Error bounds on the occupation of 4πu in triplet Ga₂

Ga₂ has a bond of 2.74 Å along z. Ĥ is the Coulomb Hamiltonian of 6 electrons (56 more are frozen) in 8 orbitals: 6σg² 7σu² 7σg¹ 4πu¹ of Hartree–Fock (ROHF) in cc-pVTZ, and the 4 virtual combinations closest to the STO-3G space. Its rounded integrals define a finite-basis problem, not the continuum one. Energies are in mEh, with totals counted from E(ROHF) = −3846.545 Eh. The spin-averaged Fock levels are 6σg −498, 7σu −369, 7σg −100, 4πu −88/82, 4πg 151/160 and 8σu 301. Percentages are uncertified weights of vectors in excitations i → a of the ROHF determinant (only the largest are listed).

ψ is the lowest of 192 ³B₂u states (in D₂h), and A is the occupation of 4πu, the number of electrons in that shell. Operators are projected on these states. Atomic orbitals are the valence STO-3G functions, projected on the active orbitals and Löwdin-orthogonalized. Enclose ⟨A⟩ in ψ from the means E, a and standard deviations σ, Δ of Ĥ, A in trial states φ: configuration interaction truncated by excitation rank. A sharp floor under the second level may be used. Bounds are rounded outwards. Widths are taken from the printed bounds; other table entries, intermediate steps and diagnostics use unrounded values.

As an exception, ratios quoted in the text come from the printed numbers. Bounds on sin θ and the margin after ± are rounded up, and the worst-case cos θ down.

The one-electron matrix of A has the rounded eigenvalues 0 (×6), 1 (×2). Filling the unrounded ones from either end with 4 up spins and 2 down spins gives A₋ = 0 ≤ A ≤ A₊ = 4. The determinant is an eigenstate of A, with Δ = 0, and its σ² = 178² is 28% 6σg 7σu → 4πu 4πg, 14% 7σu² → 4πg² and 9.2% 7σu → 8σu. The second ³B₂u level (55% 6σg → 7σg), rounded down, is β = 170. A verified Cholesky factorization of Ĥ − β plus a rank-one term proves that only ψ lies below it (this step needs the whole matrix, and is not timed below).

Write ψ = φ cos θ + χ sin θ, with χ ⊥ φ. Any admixture of levels above β adds to the spread of φ's energy, so (Temple, Eckart) tan θ ≤ σ/(β − E), which for CISD is 48.72/(170 + 47.2): at worst, sin θ = 0.2189 and cos θ = 0.9757. If B ⪰ 0 has mean b in φ, Cauchy–Schwarz gives ⟨B⟩ ≥ ⟨ψ|B|φ⟩²/b ≥ (b cos θ − Δ sin θ)²/b for a positive bracket (Weinhold). Here a = 1.026 and Δ = 0.2697. For B = A the bracket is 1.026×0.9757 − 0.2697×0.2189 = 0.942, so ⟨A⟩ ≥ 0.942²/1.026 ≈ 0.86. For B = 4 − A the bracket is 2.974×0.9757 − 0.2697×0.2189 = 2.843, so ⟨A⟩ ≤ 4 − 2.843²/2.974 ≈ 1.29. Without Δ, the bound a ± (A₊ − A₋) sin θ = 1.026 ± 0.876 is 4.1 times as wide.

The same steps for each trial state, with the milliseconds taken to find it, give:
φ | dimension | ms | E | σ | a | Δ | sin θ ≤ | lower | upper
ROHF | 1 | <0.1 | 0.0 | 178 | 1.000 | 0 | 0.724 | 0.47 | 2.57
CIS | 5 | 0.6 | −6.0 | 167 | 1.000 | 0 | 0.688 | 0.52 | 2.42
CISD | 41 | 0.4 | −47.2 | 48.7 | 1.026 | 0.270 | 0.219 | 0.86 | 1.29
CISDT | 110 | 1 | −48.2 | 37.9 | 1.025 | 0.276 | 0.171 | 0.90 | 1.21
CISDTQ | 175 | 2 | −49.4 | 5.74 | 1.028 | 0.289 | 0.0262 | 1.011 | 1.045
CISDTQ5 | 191 | 3 | −49.4 | 2.66 | 1.028 | 0.289 | 0.0122 | 1.020 | 1.036

The ROHF value, 1.000, is first excluded by CISDTQ, and CISDTQ5 proves that correlation in this space raises ⟨A⟩ by 0.020 to 0.036. The width at CISDTQ5 is 58% of 0.0276, the distance from ROHF's 1.0000 to the uncertified true 1.0276.

Diagonalization (uncertified) gives E₀ = −49.41 and ⟨A⟩ = 1.0276, and locates the slack. For some of the trial states, the table compares the bound on sin θ that an exact E₀ would allow with the true value, and then shows what the error χ is made of and how much it changes ⟨A⟩:
φ | E − E₀ | Eckart's √((E − E₀)/(β − E₀)) | true sin θ | χ | cosine of χ and (A − a)φ | linear term, sin 2θ ⟨χ, Aφ⟩ | ⟨A⟩ − a
CISD | 2.2 | 0.11 | 0.049 | 46% triples | 0.040 | 0.0010 | 0.0020
CISDT | 1.2 | 0.075 | 0.034 | 92% quadruples | 0.086 | 0.0016 | 0.0027
CISDTQ | 0.021 | 0.0099 | 0.0038 | 78% 5-fold excitations | 0.0011 | 2.3×10⁻⁶ | 1.0×10⁻⁵
CISDTQ5 | 0.0044 | 0.0045 | 0.0017 | 98% 6-fold excitations | 0.0074 | 7.1×10⁻⁶ | 9.8×10⁻⁶

At CISDT, the bound on sin θ is 5.0 times the truth: it allows for an error only 219 above E₀, while the root-mean-square excitation is 1130. For CISDT, (A − a)φ is 98% doubles and χ mainly quadruples, and taking the two as parallel overstates the linear term 12-fold.

With CISDTQ5's sin θ ≤ 0.0122, other observables are bounded too:
observable | range | ROHF | a | Δ | lower | upper
local spin of Ga, S² of the electrons in its valence atomic orbitals, averaged over the 2 such atoms | [0.75, 4] | 0.955 | 0.974 | 0.394 | 0.964 | 0.985
number of promoted electrons, the total occupation of the orbitals that ROHF leaves empty | [0, 6] | 0 | 0.133 | 0.482 | 0.121 | 0.146